Elementary eigenfunctions of BH⁵⁺ at E = −1/2

An electron in ℝ³ has H = −½Δ − 5/r_A − 1/r_B in atomic units, with A and B fixed R apart. In ξ = (r_A+r_B)/R and η = (r_B−r_A)/R, some eigenfunctions are an exponential times a polynomial. At which distances does that happen for axial angular momentum 1 and energy −1/2? Which levels are these, and what bounds follow at other R?

Bounds are rounded outwards (lower ones down, upper ones up). Slacks come from the printed bounds.

Put p = (1/2)R and ψ = (x+iy)f(ξ)g(η), with AB along z. Then 2r_Ar_B(H + 1/2) acts on fg as X + Y, where
X = −(ξ²−1)∂² − 4ξ∂ + p²(ξ²−1) − 12pξ and Y = −(1−η²)∂² + 4η∂ + p²(1−η²) − 8pη,
the last coefficients being R times the charges' sum 6 and difference 4. A solution needs Xf = αf and Yg = −αg. With s = ξ − 1, X acts as follows on the powers of s that multiply e^(−ps):
1 → −8p − 8ps,
s → −4 + (−4p − 4)s − 6ps²,
s² → −12s − 10s² − 4ps³,
s³ → −24s² + (4p − 18)s³ − 2ps⁴,
s⁴ → −40s³ + (8p − 28)s⁴.
So it keeps polynomials of degree 4. In w = −η − 1, −Y has the same form, and keeps those of degree 2:
1 → −4p − 4pw,
w → −4 − 4w − 2pw²,
w² → −12w + (4p − 10)w².

The leading minors of α minus the first tridiagonal matrix are
α + 8p,
α² + 12pα + 4α + 32p²,
α³ + 12pα² + 14α² + 32p²α + 48pα + 40α − 256p²,
α⁴ + 8pα³ + 32α³ − 16p²α² + 112pα² + 292α² − 128p³α − 1024p²α + 320pα + 720α − 2048p³ − 4608p²,
α⁵ + 60α⁴ − 80p²α³ + 1188α³ − 3328p²α² + 8896α² + 1024p⁴α − 39680p²α + 20160α + 16384p⁴ − 129024p².
The leading minors of α minus the second tridiagonal matrix are
α + 4p,
α² + 4pα + 4α,
α³ + 14α² − 16p²α + 40α − 96p².
Eliminating α, the two determinants share a root, for p ≠ 0, exactly when 2304p⁶ − 5920p⁴ − 8055p² + 3402 = 0. That has 2 positive roots. The zeros of f on ξ > 1 and of g on |η| < 1 then say which level it is, by Sturm's theorem, and it is named after its united-atom limit.

p ≈ 0.5883, R₀ in [1.1766, 1.1767], α ≈ −4.37: f ≈ (ξ+0.44)(ξ−3.05)(ξ−6.25)(ξ−11.23)e^(−pξ) has 3 nodes and g ≈ (η+5.13)(η−0.34)e^(pη) has one node, so this is 6dπ.
p ≈ 1.859, R₀ in [3.7186, 3.7187], α ≈ −13.27: f ≈ (ξ+0.80)(ξ+0.29)(ξ−1.77)(ξ−3.28)e^(−pξ) has 2 nodes and g ≈ (η−0.13)(η−0.75)e^(pη) has 2 nodes, so this is 6fπ.

By the virial theorem the product RE falls along a level as R grows. So (−1/2)R₀/R is a lower bound at every R < R₀, and an upper bound at every R > R₀. Here it is beside enclosures from long Laguerre and Legendre series with proved tails, the slack being its distance from their nearer end:
level | R | bound | enclosure | slack/(−E)
6dπ | 1.1 | E ≥ −0.5349 | [−0.5007, −0.5006] | 6.8%
6dπ | 1.2 | E ≤ −0.4902 | [−0.4998, −0.4997] | 1.9%
6fπ | 3.5 | E ≥ −0.5313 | [−0.5027, −0.5026] | 5.7%
6fπ | 4 | E ≤ −0.4648 | [−0.4964, −0.4963] | 6.3%